The Jordan–Wigner solution of a cluster–Ising model in a field on a hexagon

Each site has a spin ½ with Pauli matrices X, Y, Z, and a string is a product of these. Enclose the lowest eigenvalue E₀ of
  (a) H = X₁Z₂X₃ + X₂Z₃X₄ + X₃Z₄X₅ + X₄Z₅X₆ + X₁X₅Z₆ + Z₁X₂X₆ − 2X₁X₂ − 2X₂X₃ − 2X₃X₄ − 2X₄X₅ − 2X₅X₆ − 2X₁X₆ − Z₁ − Z₂ − Z₃ − Z₄ − Z₅ − Z₆
  (b) H = −X₁Z₂X₃ − X₂Z₃X₄ − X₃Z₄X₅ − X₄Z₅X₆ − X₁X₅Z₆ − Z₁X₂X₆ − X₁X₂ − X₂X₃ − X₃X₄ − X₄X₅ − X₅X₆ − X₁X₆ − Z₁ − Z₂ − Z₃ − Z₄ − Z₅ − Z₆

Bounds, including intermediate ones, are rounded outwards (lower ones down, upper ones up). Percentages come from the rounded numbers as printed.

(a) Let aⱼ = Z₁⋯Zⱼ₋₁Xⱼ and bⱼ = Z₁⋯Zⱼ₋₁Yⱼ, which all anticommute and square to 1. The parity Π = Z₁Z₂Z₃Z₄Z₅Z₆ commutes with H. Then X₁Z₂X₃ = ia₃b₁, X₂Z₃X₄ = ia₄b₂, X₃Z₄X₅ = ia₅b₃, X₄Z₅X₆ = ia₆b₄, X₁X₅Z₆ = −ia₁b₅Π, Z₁X₂X₆ = −ia₂b₆Π, X₁X₂ = ia₂b₁, X₂X₃ = ia₃b₂, X₃X₄ = ia₄b₃, X₄X₅ = ia₅b₄, X₅X₆ = ia₆b₅, X₁X₆ = −ia₁b₆Π, Z₁ = −ia₁b₁, Z₂ = −ia₂b₂, Z₃ = −ia₃b₃, Z₄ = −ia₄b₄, Z₅ = −ia₅b₅, Z₆ = −ia₆b₆. So H = Σ Mⱼₖ iaⱼbₖ in each sector. Rotating the a's and the b's separately makes M diagonal, so the levels are Σ ±ε over its singular values ε. The level −Σε has Π = sign det M, and each change of a sign flips Π.

For Π = 1, M = [[1, 0, 0, 0, −1, 2], [−2, 1, 0, 0, 0, −1], [1, −2, 1, 0, 0, 0], [0, 1, −2, 1, 0, 0], [0, 0, 1, −2, 1, 0], [0, 0, 0, 1, −2, 1]] and MMᵀ = [[6, −4, 1, 0, −1, 4], [−4, 6, −4, 1, 0, −1], [1, −4, 6, −4, 1, 0], [0, 1, −4, 6, −4, 1], [−1, 0, 1, −4, 6, −4], [4, −1, 0, 1, −4, 6]], with characteristic polynomial x⁶ − 36x⁵ + 438x⁴ − 2060x³ + 3393x² − 456x + 16 = (x − 4)²(x² − 14x + 1)². Its roots x = ε² give
  ε² = 4, so ε = 2, twice
  ε² = 7 − 4√3, so 0.267 < ε < 0.268, twice
  ε² = 7 + 4√3, so 3.732 < ε < 3.733, twice
As det M = 4, no mode need be excited. The lowest level is at least −0.268 − 0.268 − 2 − 2 − 3.733 − 3.733 = −12.002 and at most −11.998.

For Π = −1, M = [[1, 0, 0, 0, 1, −2], [−2, 1, 0, 0, 0, 1], [1, −2, 1, 0, 0, 0], [0, 1, −2, 1, 0, 0], [0, 0, 1, −2, 1, 0], [0, 0, 0, 1, −2, 1]] and MMᵀ = [[6, −4, 1, 0, 1, −4], [−4, 6, −4, 1, 0, 1], [1, −4, 6, −4, 1, 0], [0, 1, −4, 6, −4, 1], [1, 0, 1, −4, 6, −4], [−4, 1, 0, 1, −4, 6]], with characteristic polynomial x⁶ − 36x⁵ + 438x⁴ − 2068x³ + 2961x² − 1296x = x(x − 16)(x − 9)²(x − 1)². Its roots x = ε² give
  ε² = 16, so ε = 4
  ε² = 9, so ε = 3, twice
  ε² = 1, so ε = 1, twice
  ε² = 0, so ε = 0
As det M = 0, a zero mode fixes the parity at no cost. The lowest level is −1 − 1 − 3 − 3 − 4 = −12.

So −12.002 ≤ E₀ ≤ −12.000, and these bounds do not separate the two parities. The term-by-term bound, −24, is 100% deeper than this lower bound.

(b) For Π = 1, M = [[1, 0, 0, 0, 1, 1], [−1, 1, 0, 0, 0, 1], [−1, −1, 1, 0, 0, 0], [0, −1, −1, 1, 0, 0], [0, 0, −1, −1, 1, 0], [0, 0, 0, −1, −1, 1]] and MMᵀ = [[3, 0, −1, 0, 1, 0], [0, 3, 0, −1, 0, 1], [−1, 0, 3, 0, −1, 0], [0, −1, 0, 3, 0, −1], [1, 0, −1, 0, 3, 0], [0, 1, 0, −1, 0, 3]], with characteristic polynomial x⁶ − 18x⁵ + 129x⁴ − 472x³ + 936x² − 960x + 400 = (x − 5)²(x − 2)⁴. Its roots x = ε² give
  ε² = 5, so ε = √5, twice
  ε² = 2, so ε = √2, four times
As det M = 20, no mode need be excited. The lowest level is −√2 − √2 − √2 − √2 − √5 − √5 = −4√2 − 2√5 ≈ −10.1290.

For Π = −1, M = [[1, 0, 0, 0, −1, −1], [−1, 1, 0, 0, 0, −1], [−1, −1, 1, 0, 0, 0], [0, −1, −1, 1, 0, 0], [0, 0, −1, −1, 1, 0], [0, 0, 0, −1, −1, 1]] and MMᵀ = [[3, 0, −1, 0, −1, 0], [0, 3, 0, −1, 0, −1], [−1, 0, 3, 0, −1, 0], [0, −1, 0, 3, 0, −1], [−1, 0, −1, 0, 3, 0], [0, −1, 0, −1, 0, 3]], with characteristic polynomial x⁶ − 18x⁵ + 129x⁴ − 464x³ + 864x² − 768x + 256 = (x − 4)⁴(x − 1)². Its roots x = ε² give
  ε² = 4, so ε = 2, four times
  ε² = 1, so ε = 1, twice
As det M = −16, no mode need be excited. The lowest level is −1 − 1 − 2 − 2 − 2 − 2 = −10.

So E₀ = −4√2 − 2√5 ≈ −10.1290, and the ground state has Π = 1. The term-by-term bound, −18, is 78% too low.